Frustrating spins 7/2 on a triangular bipyramid

All 5 sites have spin s = 7/2. H = Σ J Sᵢ·Sⱼ over 9 bonds:
J = 2 on 1–4, 1–5, 2–4, 2–5
J = 1 on 1–3, 2–3
J = x on 1–2, 3–4, 3–5
As x rises from 0, bound the first point x* at which the ground state's total spin changes.

Bounds are rounded outwards (lower ones down, upper ones up), and the intercepts and slopes of the states' lines are rounded up. Percentages come from the printed bounds.

Write H = A + xB. For x ≤ 0, Lieb–Mattis applies to the sublattices {1,2} and {3,4,5}, of spins 2×7/2 = 7 and 3×7/2 = 21/2, so S = 7/2. Let E be the lowest energy with S = 7/2, and F that of the other 17 sectors. Certified diagonalization (0.1 s) gives, at x = 0:
S | multiplets | energy ≥ | slope ⟨B⟩ ≤
1/2 | 80 | −108.448 | 7.920
3/2 | 154 | −117.066 | 16.178
5/2 | 216 | −125.762 | 25.740
7/2 | 260 | −134.574 | 36.453
9/2 | 280 | −127.562 | 36.102
11/2 | 280 | −118.936 | 35.724
13/2 | 264 | −108.666 | 35.346
The 11 sectors left out have energy ≥ −96.717.

Split B into solvable pieces, with S(…) summing spins:
  S₃·S(4,5) ≥ −(7/2)×(7 + 1) = −28
  S₁·S₂ ≥ −(7/2)×(7/2 + 1) = −15.75
So B ≥ −28 − 15.75 = −43.75. By Weyl, F ≥ −127.562 − 43.75x while E's state at x = 0 gives E ≤ −134.573 + 36.453x, so x* ≥ 7.011/80.203 ≥ 0.0874.

E and F are concave, so they lie above their chords and below their states' lines ⟨A⟩ + x⟨B⟩. The spin holds while one of E's lines is under F's chords, and has changed once one of F's lines is under E's chords. A coarse scan first finds the spin changed at x = 1, so start there.
x = 1: E ≥ −99.751 with line −111.999 + 12.251x, and F ≥ −102.751 (S = 3/2) with line −110.499 + 7.751x.
  −134.573 + 36.453x minus F's chord is −7.011 at 0 and 4.631 at 1, so x* ≥ 1×7.011/11.642 ≥ 0.60.
  −110.499 + 7.751x minus E's chord is 24.075 at 0 and −2.997 at 1, so x* ≤ 1×24.075/27.072 ≤ 0.89.
x = 0.7: E ≥ −109.301 with line −134.012 + 35.302x, and F ≥ −108.174 (S = 5/2) with line −124.768 + 23.709x.
  [0, 0.7] is safe: at worst, at 0.7, −109.300 < −108.174.
  −134.012 + 35.302x minus F's chord is −1.1266 at 0.7 and 4.041 at 1, so x* ≥ 0.7 + 0.3×1.1266/5.1676 ≥ 0.765.
  −124.768 + 23.709x minus E's chord is 1.1293 at 0.7 and −1.308 at 1, so x* ≤ 0.7 + 0.3×1.1293/2.4373 ≤ 0.840.
x = 0.88: E ≥ −103.095 with line −132.187 + 33.061x, and F ≥ −104.159 (S = 5/2) with line −121.755 + 19.996x.
  −134.012 + 35.302x minus F's chord is −1.1266 at 0.7 and 1.21276 at 0.88, so x* ≥ 0.7 + 0.18×1.1266/2.33936 ≥ 0.786.
  −124.768 + 23.709x minus E's chord is 1.1293 at 0.7 and −0.80908 at 0.88, so x* ≤ 0.7 + 0.18×1.1293/1.93838 ≤ 0.805.
x = 0.8: E ≥ −105.8055 with line −133.41 + 34.5058x, and F ≥ −105.8634 (S = 5/2) with line −123.7225 + 22.324x.
  −133.41 + 34.5058x minus F's chord is −1.08194 at 0.7 and 0.05804 at 0.8, so x* ≥ 0.7 + 0.1×1.08194/1.13998 ≥ 0.7949.
  −123.7225 + 22.324x minus E's chord is 1.2053 at 0.7 and −0.0578 at 0.8, so x* ≤ 0.7 + 0.1×1.2053/1.2631 ≤ 0.7955.

So 0.7949 ≤ x* ≤ 0.7955. The width is 0.075% of the lower end, and Weyl's bound reached 11% of that end. To first order in x, S = 5/2 would cross at (−125.762 + 134.574)/(36.453 − 25.74) ≈ 0.823. Classical spins start to cant near 0.800. Further diagonalization finds a ground state with S = 5/2 at x = 0.798; S = 3/2 at x = 1; S = 7/2 at x = 1.5; S = 3/2 at x = 2; S = 1/2 at x = 3; S = 3/2 at x = 5; S = 5/2 at x = 10.